Adding strictly correlated electrons to 7 sites of a simple cubic lattice

A finite lattice model has any number of electrons, at most one per site. The sites are A (1,2,0), B (0,0,1), C (1,0,1), D (0,1,1), E (1,1,1), F (0,2,1), G (0,0,2). The screened pair energy 200 exp(−r/5)/r is rounded to w = 164, 107, 82, 67, 57, 50, 37 at squared distances r² = 1, 2, 3, 4, 5, 6, 9. For 0 ≤ x ≤ 0.9 the mean occupations are ρ = A x, B 0.45, C 0.4, D 0.8, E 0.75, F 0.3, G 0.1 + x. A plan is a mixture of configurations (lists of occupied sites) with these means, and V(x) is the least mean repulsion of any plan.

The pair energies are
   B   C   D   E   F   G
A 50  57  82 107 107  37
B    164 164 107  67 164
C        107 164  57 107
D            164 164 107
E                107  82
F                     57

Lower bounds. For a potential u on the sites, let c be the least of repulsion minus summed u over the 128 configurations. Averaging over a plan gives V(x) ≥ c + Σ u_i ρ_i(x), a line of slope u_A + u_G. Each u below is optimal at the stated x, and a configuration that attains c is in brackets.
1. At x = 0, u = (139, 271, 271, 375, 328, 221, 189) has c = 246 − 785 = −539 (ACD) and Σuρ = 861.55 + 328x, so V ≥ 322.55 + 328x.
2. At x = 0.9, u = (301, 485, 435, 564, 517, 385, 390) has c = 1064 − 2257 = −1193 (ABDEG) and Σuρ = 1385.7 + 691x, so V ≥ 192.7 + 691x.
3. Lines 1 and 2 cross at x ≈ 0.36, where u = (226, 375, 375, 482, 457, 328, 293) has c = 497 − 1376 = −879 (ACDG) and Σuρ = 1174.8 + 519x, so V ≥ 295.8 + 519x.
4. Lines 1 and 3 cross at x ≈ 0.14, where u = (176, 333, 333, 412, 365, 258, 251) has c = 497 − 1172 = −675 (ACDG) and Σuρ = 988.9 + 427x, so V ≥ 313.9 + 427x.
5. Lines 2 and 3 cross at x ≈ 0.60, where u = (239, 404, 391, 498, 473, 338, 309) has c = 674 − 1614 = −940 (ABDE) and Σuρ = 1223.65 + 548x, so V ≥ 283.65 + 548x.
6. Lines 1 and 4 cross at x ≈ 0.09, where u = (139, 296, 296, 375, 328, 221, 214) has c = 246 − 810 = −564 (ACD) and Σuρ = 885.3 + 353x, so V ≥ 321.3 + 353x.
7. Lines 3 and 4 cross at x ≈ 0.20, where u = (226, 333, 333, 462, 415, 308, 251) has c = 497 − 1272 = −775 (ACDG) and Σuρ = 1081.4 + 477x, so V ≥ 306.4 + 477x.
8. Lines 3 and 5 cross at x ≈ 0.42, where u = (236, 395, 385, 492, 467, 338, 303) has c = 497 − 1416 = −919 (ACDG) and Σuρ = 1207.3 + 539x, so V ≥ 288.3 + 539x.
9. Lines 2 and 5 cross at x ≈ 0.64, where u = (283, 448, 435, 542, 517, 382, 353) has c = 674 − 1790 = −1116 (ABDE) and Σuρ = 1346.85 + 636x, so V ≥ 230.85 + 636x.
10. Lines 3 and 7 cross at x ≈ 0.25, where u = (226, 353, 353, 482, 435, 328, 271) has c = 497 − 1332 = −835 (ACDG) and Σuρ = 1137.4 + 497x, so V ≥ 302.4 + 497x.
11. Lines 5 and 8 cross at x ≈ 0.52, where u = (236, 398, 388, 495, 470, 338, 306) has c = 497 − 1425 = −928 (ACDG) and Σuρ = 1214.8 + 542x, so V ≥ 286.8 + 542x.
12. Lines 2 and 9 cross at x ≈ 0.69, where u = (283, 485, 435, 579, 517, 382, 390) has c = 1064 − 2254 = −1190 (ABDEG) and Σuρ = 1396.8 + 673x, so V ≥ 206.8 + 673x.
13. Lines 2 and 12 cross at x ≈ 0.78, where u = (286, 485, 435, 579, 517, 385, 390) has c = 1064 − 2257 = −1193 (ABDEG) and Σuρ = 1397.7 + 676x, so V ≥ 204.7 + 676x.

Upper bounds. At both ends, and wherever the highest line changes, a plan attains it:
x = 0: 0.25 BDE + 0.2 BEF + 0.15 CD + 0.15 CDE + 0.1 CDF + 0.1 DEG + 0.05 DE costs 0.25·435 + 0.2·281 + 0.15·107 + 0.15·435 + 0.1·328 + 0.1·353 + 0.05·164 = 322.55.
Lines 1 and 6, x = 1.25/25 = 0.05: 0.25 BDE + 0.2 BEF + 0.15 CDE + 0.15 DEG + 0.1 CD + 0.1 CDF + 0.05 ACD costs 0.25·435 + 0.2·281 + 0.15·435 + 0.15·353 + 0.1·107 + 0.1·328 + 0.05·246 = 338.95.
Lines 6 and 4, x = 7.4/74 = 0.1: 0.25 BDE + 0.2 BEF + 0.15 CDE + 0.15 DEG + 0.1 ACD + 0.1 CDF + 0.05 CDG costs 0.25·435 + 0.2·281 + 0.15·435 + 0.15·353 + 0.1·246 + 0.1·328 + 0.05·321 = 356.6.
Lines 4 and 7, x = 7.5/50 = 0.15: 0.25 BDE + 0.2 BEF + 0.15 CDE + 0.15 DEG + 0.1 ACDG + 0.1 CDF + 0.05 ACD costs 0.25·435 + 0.2·281 + 0.15·435 + 0.15·353 + 0.1·497 + 0.1·328 + 0.05·246 = 377.95.
Lines 7 and 10, x = 4/20 = 0.2: 0.25 BDE + 0.2 BEF + 0.15 ACDG + 0.15 CDE + 0.1 CDF + 0.1 DEG + 0.05 ADEG costs 0.25·435 + 0.2·281 + 0.15·497 + 0.15·435 + 0.1·328 + 0.1·353 + 0.05·579 = 401.8.
Lines 10 and 3, x = 6.6/22 = 0.3: 0.25 BDE + 0.2 BEF + 0.15 ACDG + 0.15 ADEG + 0.15 CDE + 0.1 CDFG costs 0.25·435 + 0.2·281 + 0.15·497 + 0.15·579 + 0.15·435 + 0.1·599 = 451.5.
Lines 3 and 8, x = 7.5/20 = 0.375: 0.325 BDE + 0.225 ACDG + 0.15 ADEG + 0.125 BEF + 0.075 CDEF + 0.075 CEFG + 0.025 CDFG costs 0.325·435 + 0.225·497 + 0.15·579 + 0.125·281 + 0.075·763 + 0.075·574 + 0.025·599 = 490.425.
Lines 8 and 11, x = 1.5/3 = 0.5: 0.3 ADEG + 0.2 ACDG + 0.2 BDE + 0.15 BCEF + 0.05 BDEF + 0.05 BEFG + 0.05 CDFG costs 0.3·579 + 0.2·497 + 0.2·435 + 0.15·666 + 0.05·773 + 0.05·584 + 0.05·599 = 557.8.
Lines 11 and 5, x = 3.15/6 = 0.525: 0.275 ADEG + 0.25 ACDG + 0.15 BDE + 0.125 BCEF + 0.1 BDEF + 0.075 BEFG + 0.025 CDEG costs 0.275·579 + 0.25·497 + 0.15·435 + 0.125·666 + 0.1·773 + 0.075·584 + 0.025·731 = 571.35.
Lines 5 and 9, x = 52.8/88 = 0.6: 0.25 ACDG + 0.2 ADEG + 0.15 ABDE + 0.15 BEFG + 0.1 BDEF + 0.1 CDEG + 0.05 BCEF costs 0.25·497 + 0.2·579 + 0.15·674 + 0.15·584 + 0.1·773 + 0.1·731 + 0.05·666 = 612.45.
Lines 9 and 12, x = 24.05/37 = 0.65: 0.25 ACDG + 0.2 BEFG + 0.15 ABDE + 0.15 ADEG + 0.1 ACDEG + 0.1 BDEF + 0.05 CDEG costs 0.25·497 + 0.2·584 + 0.15·674 + 0.15·579 + 0.1·1014 + 0.1·773 + 0.05·731 = 644.25.
Lines 12 and 13, x = 2.1/3 = 0.7: 0.25 ACDG + 0.2 BEFG + 0.15 ACDEG + 0.15 ADEG + 0.1 ABDE + 0.1 BDEF + 0.05 ABDEG costs 0.25·497 + 0.2·584 + 0.15·1014 + 0.15·579 + 0.1·674 + 0.1·773 + 0.05·1064 = 677.9.
Lines 13 and 2, x = 12/15 = 0.8: 0.2 BEFG + 0.15 ABDEG + 0.15 ACDEG + 0.15 ACDG + 0.15 ADEG + 0.1 ABDE + 0.1 ACDFG costs 0.2·584 + 0.15·1064 + 0.15·1014 + 0.15·497 + 0.15·579 + 0.1·674 + 0.1·882 = 745.5.
x = 0.9: 0.25 ABDEG + 0.15 ACDEG + 0.15 ACDG + 0.15 ADEG + 0.1 ABEFG + 0.1 ACDFG + 0.1 BEFG costs 0.25·1064 + 0.15·1014 + 0.15·497 + 0.15·579 + 0.1·885 + 0.1·882 + 0.1·584 = 814.6.
Mixing neighbouring plans attains it in between, so V is exact throughout. Its greatest sag below its end-to-end chord is 38.23, and relative to that the largest gap was 109% with 2 lines, 14% with 3 or 4, 8.3% with 5 to 8, 4.2% with 9 to 11 and 0.65% with 12.

At a kink two potentials are optimal, so their difference stops a combination of counts n from fluctuating:
x | slope | in every optimal plan
0.05 | 328 → 353 | n(BCG) = 1
0.1 | 353 → 427 | n(ABCDEFG) = 3
0.15 | 427 → 477 | n(ADEF) = 2
0.2 | 477 → 497 | n(BCDEFG) = 3
0.3 | 497 → 519 | n(BCEG) = 2
0.375 | 519 → 539 | 2n(B) + n(ACDEFG) = 4
0.5 | 539 → 542 | n(BCDEG) = 3
0.525 | 542 → 548 | 2n(B) + n(ACDEG) = 4
0.6 | 548 → 636 | n(ABCDEFG) = 4
0.65 | 636 → 673 | n(BDG) = 2
0.7 | 673 → 676 | n(AF) = 1
0.8 | 676 → 691 | n(A) − n(D) = 0
For any bias b between 548 and 636, V(x) − bx is least at x = 0.6. Of the slope's overall rise of 363, the kinks where the total number is sharp carry 74 at x = 0.1 (three electrons) and 88 at x = 0.6 (four electrons).